Charge transfer with three strictly correlated electrons on 9 sites of a simple cubic lattice

A finite lattice model has three electrons, at most one per site. The sites are A (0,2,0), B (1,2,0), C (1,3,0), D (3,0,1), E (2,1,1), F (0,2,1), G (1,2,1), H (2,2,1), J (1,2,2). The Coulomb pair energy 120/r is rounded to w = 120, 85, 69, 60, 54, 49, 42, 40, 33, 32 at squared distances r² = 1, 2, 3, 4, 5, 6, 8, 9, 13, 14. For 0 ≤ x ≤ 0.6 the mean occupations are ρ = A 0.1 + x, B 0.5, C 0.2, D x, E 0.3, F 0.3, G 0.7 − x, H 0.6 − x, J 0.3. A plan is a mixture of configurations (lists of occupied sites) with these means, and V(x) is the least mean repulsion of any plan.

The pair energies are
    B   C  D  E   F   G   H   J
A 120  85 32 49 120  85  54  54
B     120 40 69  85 120  85  60
C         32 49  69  85  69  54
D            85  33  42  54  40
E                54  85 120  69
F                   120  60  85
G                       120 120
H                            85

Lower bounds. For a potential u on the sites, let c be the least of repulsion minus summed u over the 84 configurations. Averaging over a plan gives V(x) ≥ c + Σ u_i ρ_i(x), a line of slope u_A + u_D − u_G − u_H. Each u below is optimal at the stated x, and a configuration that attains c is in brackets.
1. At x = 0, u = (57, 113, 58, 0, 72, 98, 183, 113, 98) has c = 259 − 353 = −94 (AGH) and Σuρ = 350.1 − 239x, so V ≥ 256.1 − 239x.
2. At x = 0.6, u = (94, 108, 53, 0, 46, 60, 75, 56, 42) has c = 192 − 202 = −10 (ABD) and Σuρ = 204.5 − 37x, so V ≥ 194.5 − 37x.
3. Lines 1 and 2 cross at x ≈ 0.30, where u = (91, 127, 91, 0, 60, 80, 127, 82, 70) has c = 183 − 242 = −59 (ACE) and Σuρ = 291.9 − 118x, so V ≥ 232.9 − 118x.
4. Lines 1 and 3 cross at x ≈ 0.19, where u = (64, 105, 64, 0, 60, 100, 170, 100, 100) has c = 159 − 234 = −75 (ADG) and Σuρ = 328.7 − 206x, so V ≥ 253.7 − 206x.
5. Lines 2 and 3 cross at x ≈ 0.47, where u = (94, 113, 72, 0, 50, 78, 98, 72, 60) has c = 234 − 267 = −33 (ABJ) and Σuρ = 248.5 − 76x, so V ≥ 215.5 − 76x.
6. Lines 1 and 4 cross at x ≈ 0.07, where u = (58, 105, 58, 0, 64, 98, 174, 104, 98) has c = 219 − 296 = −77 (AEG) and Σuρ = 332.1 − 220x, so V ≥ 255.1 − 220x.
7. Lines 3 and 4 cross at x ≈ 0.24, where u = (92, 129, 92, 0, 60, 92, 150, 92, 92) has c = 193 − 276 = −83 (ACJ) and Σuρ = 325.5 − 150x, so V ≥ 242.5 − 150x.
8. Lines 3 and 5 cross at x ≈ 0.41, where u = (94, 121, 80, 0, 58, 78, 114, 80, 68) has c = 234 − 283 = −49 (ABJ) and Σuρ = 274.9 − 100x, so V ≥ 225.9 − 100x.
9. Lines 2 and 5 cross at x ≈ 0.54, where u = (94, 112, 64, 0, 50, 71, 90, 71, 53) has c = 234 − 259 = −25 (ABJ) and Σuρ = 236 − 67x, so V ≥ 211 − 67x.
10. Lines 1 and 6 cross at x ≈ 0.05, where u = (57, 105, 58, 0, 64, 98, 175, 105, 98) has c = 259 − 337 = −78 (AGH) and Σuρ = 333.3 − 223x, so V ≥ 255.3 − 223x.
11. Lines 3 and 8 cross at x ≈ 0.39, where u = (89, 125, 89, 0, 58, 78, 123, 80, 68) has c = 183 − 236 = −53 (ACE) and Σuρ = 284.5 − 114x, so V ≥ 231.5 − 114x.

Upper bounds. At both ends, and wherever the highest line changes, a plan attains it:
x = 0: 0.2 BHJ + 0.2 CEG + 0.2 FGH + 0.1 AGH + 0.1 BEG + 0.1 BFH + 0.1 BGJ costs 0.2·230 + 0.2·219 + 0.2·300 + 0.1·259 + 0.1·274 + 0.1·230 + 0.1·300 = 256.1.
Lines 1 and 10, x = 0.8/16 = 0.05: 0.2 BHJ + 0.2 CEG + 0.15 AGH + 0.15 BFH + 0.1 BGJ + 0.1 EFG + 0.05 BDG + 0.05 FGH costs 0.2·230 + 0.2·219 + 0.15·259 + 0.15·230 + 0.1·300 + 0.1·259 + 0.05·202 + 0.05·300 = 244.15.
Lines 10 and 6, x = 0.2/3 = 1/15: 0.2 BHJ + 0.2 CEG + 1/6 AGH + 1/6 BFH + 0.1 BGJ + 0.1 EFG + 1/30 BDG + 1/30 DFG costs 0.2·230 + 0.2·219 + (1/6)·259 + (1/6)·230 + 0.1·300 + 0.1·259 + (1/30)·202 + (1/30)·195 = 7213/30.
Lines 6 and 4, x = 1.4/14 = 0.1: 0.2 BFH + 0.2 BHJ + 0.2 CEG + 0.1 AEG + 0.1 AGH + 0.1 BGJ + 0.1 DFG costs 0.2·230 + 0.2·230 + 0.2·219 + 0.1·219 + 0.1·259 + 0.1·300 + 0.1·195 = 233.1.
Lines 4 and 7, x = 11.2/56 = 0.2: 0.3 AEG + 0.2 BFH + 0.2 BHJ + 0.2 CDG + 0.1 BFJ costs 0.3·219 + 0.2·230 + 0.2·230 + 0.2·159 + 0.1·230 = 212.5.
Lines 7 and 3, x = 9.6/32 = 0.3: 0.3 BFH + 0.2 ADG + 0.2 BEJ + 0.1 ACJ + 0.1 AEG + 0.1 CDG costs 0.3·230 + 0.2·159 + 0.2·198 + 0.1·193 + 0.1·219 + 0.1·159 = 197.5.
Lines 3 and 11, x = 1.4/4 = 0.35: 0.3 ADG + 0.25 BFH + 0.2 BEJ + 0.1 ACJ + 0.05 ACE + 0.05 BEF + 0.05 CDG costs 0.3·159 + 0.25·230 + 0.2·198 + 0.1·193 + 0.05·183 + 0.05·208 + 0.05·159 = 191.6.
Lines 11 and 8, x = 5.6/14 = 0.4: 0.3 ADG + 0.2 BFH + 0.1 ACE + 0.1 ACJ + 0.1 BDJ + 0.1 BEF + 0.1 BEJ costs 0.3·159 + 0.2·230 + 0.1·183 + 0.1·193 + 0.1·140 + 0.1·208 + 0.1·198 = 185.9.
Lines 8 and 5, x = 10.4/24 = 13/30: 4/15 ADG + 1/6 BDJ + 1/6 BEF + 2/15 ACE + 2/15 BFH + 1/15 ACJ + 1/30 ABJ + 1/30 AHJ costs (4/15)·159 + (1/6)·140 + (1/6)·208 + (2/15)·183 + (2/15)·230 + (1/15)·193 + (1/30)·234 + (1/30)·193 = 5477/30.
Lines 5 and 9, x = 4.5/9 = 0.5: 0.2 ACE + 0.2 ADG + 0.2 BDF + 0.1 ABJ + 0.1 AHJ + 0.1 BDJ + 0.1 BEF costs 0.2·183 + 0.2·159 + 0.2·158 + 0.1·234 + 0.1·193 + 0.1·140 + 0.1·208 = 177.5.
Lines 9 and 2, x = 16.5/30 = 0.55: 0.3 BDF + 0.2 ACE + 0.15 ABJ + 0.15 ADG + 0.1 AEJ + 0.05 ADH + 0.05 BDJ costs 0.3·158 + 0.2·183 + 0.15·234 + 0.15·159 + 0.1·172 + 0.05·140 + 0.05·140 = 174.15.
x = 0.6: 0.3 BDF + 0.2 ACE + 0.2 ADJ + 0.1 ABE + 0.1 ABJ + 0.1 ADG costs 0.3·158 + 0.2·183 + 0.2·126 + 0.1·238 + 0.1·234 + 0.1·159 = 172.3.
Mixing neighbouring plans attains it in between, so V is exact throughout. Its greatest sag below its end-to-end chord is 16.7, and relative to that the largest gap was 82% with 2 lines, 24% with 3, 15% with 4, 12% with 5 or 6, 2.7% with 7, 2.1% with 8 and 0.93% with 9 or 10.

At a kink two potentials are optimal, so their difference stops a combination of counts n from fluctuating:
x | slope | in every optimal plan
0.05 | −239 → −223 | n(BEGH) = 2
1/15 | −223 → −220 | n(A) − n(GH) = −1
0.1 | −220 → −206 | 5n(AC) + 3n(FJ) + 2n(BD) = 5, and also n(ABCD) = 1
0.2 | −206 → −150 | 9n(AC) + 8n(B) + 2n(DE) − 3n(G) = 8, and also n(BG) = 1
0.3 | −150 → −118 | n(DE) − n(B) − 9n(H) − 11n(F) − 21n(J) − 22n(G) = −21, and also n(FGJ) = 1
0.35 | −118 → −114 | n(D) − n(G) = 0
0.4 | −114 → −100 | 5n(A) − 4n(B) − 9n(CG) = −4, and also n(AB) = 1
13/30 | −100 → −76 | n(ADF) − n(G) = 1
0.5 | −76 → −67 | 8n(CG) + 7n(FJ) + n(BH) = 8, and also n(BCGH) = 1
0.55 | −67 → −37 | 11n(AD) + 7n(BE) − 4n(GH) = 18, and also n(ABDE) = 2
For any bias b between −206 and −150, V(x) − bx is least at x = 0.2.